An SU(N) antiferromagnet on a strip of four triangles

Each site has one of N colours A, B, …, and Pᵢⱼ swaps two sites. Enclose the lowest eigenvalue E₀ of
  (a) H = 4P₁₂ + 3P₁₃ + 4P₂₃ + 4P₂₄ + 4P₃₄ + 4P₃₅ + 4P₄₅ + 3P₄₆ + 4P₅₆, with N = 4
  (b) H = 4P₁₂ + 4P₁₃ + P₂₃ + P₂₄ + P₃₄ + P₃₅ + P₄₅ + 4P₄₆ + 4P₅₆, with N = 4
  (c) H = 4P₁₂ + 4P₁₃ + 4P₂₃ + P₂₄ + P₃₄ + 3P₃₅ + 3P₄₅ + P₄₆ + 3P₅₆, with N = 3
  (d) H = 3P₁₂ + P₁₃ + 3P₂₃ + 2P₂₄ + 3P₃₄ + 2P₃₅ + 3P₄₅ + P₄₆ + 3P₅₆, with N = 3

Bounds are rounded outwards (lower ones down, upper ones up). Percentages come from the rounded numbers as printed.

(a) Each swap is ±1, so E₀ ≥ −34. A group of sites is classified by Young diagrams of at most N rows, written by their row lengths. The sum of the swaps of a new site with the group equals the content of the new box, its column minus its row (Jucys and Murphy). Too few colours forbid the lowest contents. The swaps of two new sites with a group add up to their two contents minus their own swap, which must be 1 if their boxes share a row and −1 if they share a column. Split H into the left sides of
  2(P₂₃ + P₂₄ + P₃₅ + P₄₅) ≥ −8: adding 2 and 5 to {3, 4} gives at least −2 − 3 + 1 from (1, 1), −1 + 0 − 1 from (2)
  2(P₁₃ + P₂₃ + P₃₄ + P₃₅) ≥ −6: site 3's box has content at least 1 − N = −3
  2(P₂₄ + P₃₄ + P₄₅ + P₄₆) ≥ −6: site 4's box has content at least −3
  4P₁₂ + P₁₃ + P₄₆ + 4P₅₆ ≥ −10
The shared terms add up: 1 + 2 = 3 for P₁₃, P₄₆; 2 + 2 = 4 for P₂₃, P₂₄, P₃₅, P₄₅, P₃₄. So E₀ ≥ −30.

For an upper bound, take the antisymmetric states of colours ABCD on sites 1, 2, 3 and 4; AB on sites 5 and 6. A swap is −1 within a group, and between groups its mean is the chance that the two colours agree. So ⟨H⟩ = 4·(−1) + 3·(−1) + 4·(−1) + 4·(−1) + 4·(−1) + 4·(1/4) + 4·(1/4) + 3·(1/4) + 4·(−1) = −81/4 = −20.25.

Hence −30 ≤ E₀ ≤ −20.25, a gap of 34% of the trial energy's depth below the spectrum's mean (at 17/2). Numerically (uncertified) E₀ ≈ −24.6762, so the lower bound has 55% of the slack.

(b) Each swap is ±1, so E₀ ≥ −21. Split H into the left sides of
  (1/2)(P₂₃ + P₂₄ + P₃₅ + P₄₅) ≥ −2: adding 2 and 5 to {3, 4} gives at least −2 − 3 + 1 from (1, 1), −1 + 0 − 1 from (2)
  (1/2)(P₁₃ + P₂₃ + P₃₄ + P₃₅) ≥ −3/2: site 3's box has content at least −3
  (1/2)(P₂₄ + P₃₄ + P₄₅ + P₄₆) ≥ −3/2: site 4's box has content at least −3
  4P₁₂ + (7/2)P₁₃ + (7/2)P₄₆ + 4P₅₆ ≥ −15
Here 7/2 + 1/2 = 4 for P₁₃, P₄₆; 1/2 + 1/2 = 1 for P₂₃, P₂₄, P₃₅, P₄₅, P₃₄. So E₀ ≥ −20.

For an upper bound, take the antisymmetric states of colours ABC on sites 1, 2 and 3; ABD on sites 4, 5 and 6. So ⟨H⟩ = 4·(−1) + 4·(−1) − 1 + 2/9 + 2/9 + 2/9 − 1 + 4·(−1) + 4·(−1) = −52/3 ≤ −17.3333.

Hence −20 ≤ E₀ ≤ −17.3333, a gap of 12% of the trial energy's depth below the spectrum's mean (at 21/4). Numerically E₀ ≈ −17.9084, so the lower bound has 78% of the slack.

(c) Each swap is ±1, so E₀ ≥ −24. Split H into the left sides of
  P₁₂ + P₂₃ + P₂₄ ≥ −2: site 2's box has content at least −2
  3(P₁₃ + P₂₃ + P₃₅) ≥ −6: site 3's box has content at least −2
  P₃₄ + P₄₅ + P₄₆ ≥ −2: site 4's box has content at least −2
  3P₁₂ + P₁₃ + 2P₄₅ + 3P₅₆ ≥ −9
Here 3 + 1 = 4 for P₁₂; 1 + 3 = 4 for P₁₃, P₂₃; 2 + 1 = 3 for P₄₅. So E₀ ≥ −19.

For an upper bound, take the antisymmetric states of colours ABC on sites 1, 2 and 3; ABC on sites 4, 5 and 6. So ⟨H⟩ = 4·(−1) + 4·(−1) + 4·(−1) + 1/3 + 1/3 + 3·(1/3) + 3·(−1) − 1 + 3·(−1) = −52/3 ≤ −17.3333.

Hence −19 ≤ E₀ ≤ −17.3333, a gap of 6.6% of the trial energy's depth below the spectrum's mean (at 8). Numerically E₀ ≈ −17.7564, so the lower bound has 75% of the slack.

(d) Each swap is ±1, so E₀ ≥ −21. Split H into the left sides of
  2(P₁₂ + P₂₃ + P₂₄) ≥ −4: site 2's box has content at least −2
  P₁₃ + P₂₃ + P₃₄ ≥ −2: site 3's box has content at least −2
  P₃₄ + P₄₅ + P₄₆ ≥ −2: site 4's box has content at least −2
  2(P₃₅ + P₄₅ + P₅₆) ≥ −4: site 5's box has content at least −2
  P₁₂ + P₃₄ + P₅₆ ≥ −3
Here 1 + 2 = 3 for P₁₂, P₅₆, P₄₅; 1 + 1 + 1 = 3 for P₃₄; 2 + 1 = 3 for P₂₃. So E₀ ≥ −15.

For an upper bound, take the antisymmetric states of colours ABC on sites 1, 2 and 3; ABC on sites 4, 5 and 6. So ⟨H⟩ = 3·(−1) − 1 + 3·(−1) + 2·(1/3) + 3·(1/3) + 2·(1/3) + 3·(−1) − 1 + 3·(−1) = −35/3 ≤ −11.6666.

Hence −15 ≤ E₀ ≤ −11.6666, a gap of 18% of the trial energy's depth below the spectrum's mean (at 7). Numerically E₀ ≈ −12.7640, so the lower bound has 67% of the slack.